Proving the ground-state spin of a seven-site cluster with 15 bonds as a hopping varies

The seven sites have one orbital each, and the 15 bonds are 1–2–…–7, 1–3, 1–5, 1–7, 2–5, 2–7, 3–5, 3–6, 4–6 and 4–7. The Hamiltonian is H = −t Σ hᵢⱼ + U Σ nᵢ↑nᵢ↓, where hᵢⱼ = Σσ (c†ᵢσ cⱼσ + h.c.) hops along a bond. Here t = −1 and U = 4, so energies are in units of |t|.

Let H(λ) be this Hamiltonian with the hopping on 1–3, 1–5, 2–3, 2–5, 3–4, 3–6 and 4–5 multiplied by λ. E(S) is the finite model's lowest energy with four electrons and total spin S. Which spin is lowest at each point of 0.2 ≤ λ ≤ 0.8?

Lower bounds are rounded down, intervals where the spin is proved are rounded inwards, and those that contain a crossing outwards. Percentages come from the printed intervals.

Values on a grid prove nothing in between, but each E is a minimum of functions linear in λ, and so is concave. It therefore lies above the chord through any two lower bounds, between their points, and below the straight line ⟨H(λ)⟩ of any one trial state, whose slope is that state's hopping energy on the scaled bonds per unit λ. The lower bounds below come from verified Cholesky factorizations (the numbers of multiplets are 196 for S = 0 and 210 for S = 1; 0.2 s in all), and the lines from the lowest state at each point, rounded upwards.

λ | E(0) ≥ | line above E(0) | E(1) ≥ | line above E(1) | other spins ≥
0.2 | −4.7950 | −4.8355 + 0.203λ | −5.0291 | −5.1145 + 0.4277λ | −4.7942
0.4 | −4.9658 | −4.2698 − 1.7397λ | −5.0069 | −4.8133 − 0.4836λ | −4.8969
0.442 | −5.0419 | −4.2112 − 1.8792λ | −5.0413 | −4.5166 − 1.1868λ | −4.9294
0.45 | −5.0570 | −4.2012 − 1.9016λ | −5.0514 | −4.4579 − 1.3186λ | −4.9360
0.5 | −5.1553 | −4.1427 − 2.0249λ | −5.1323 | −4.213 − 1.8385λ | −4.9803
0.65 | −5.4820 | −3.9728 − 2.3216λ | −5.4481 | −3.9646 − 2.282λ | −5.1431
0.8 | −5.8517 | −3.757 − 2.6181λ | −5.8091 | −3.7905 − 2.5232λ | −5.3470

The lines above E(1) from λ = 0.2 and 0.4 meet at λ ≈ 0.33052, at a height of −4.9731. The nearest rival chord, under E(0), is at −4.9065 there and clears both ends too, so S = 1 on that whole interval. Between λ = 0.4 and 0.442, the chord under E(0) minus the line −4.8133 − 0.4836λ above E(1) goes from 0.04094 to −0.0148488, which gives S = 1 from 0.4 up to 0.430. The points were chosen one at a time, each near the middle of a long stretch that was still open. Using every interval's chords and the lines from its two ends, they decide this much:

point added | proved | share of the range left open
0.2 and 0.8 | S = 1 on (0.2, 0.306); S = 0 on (0.768, 0.8) | 77%
0.5 | S = 1 on (0.2, 0.343); S = 0 on (0.487, 0.598) and (0.683, 0.8) | 38%
0.4 | S = 1 on (0.2, 0.429); S = 0 on (0.471, 0.598) and (0.683, 0.8) | 21%
0.65 | S = 1 on (0.2, 0.429); S = 0 on (0.471, 0.8) | 7.0%
0.45 | S = 1 on (0.2, 0.438); S = 0 on (0.445, 0.8) | 1.2%
0.442 | S = 1 on (0.2, 0.4408); S = 0 on (0.4416, 0.8) | 0.13%

The triplet and the singlet cross somewhere in 0.4408 ≤ λ ≤ 0.4416. At λ = 0.442 their lines' slopes are −1.1868 and −1.8792, so raising λ favours the singlet.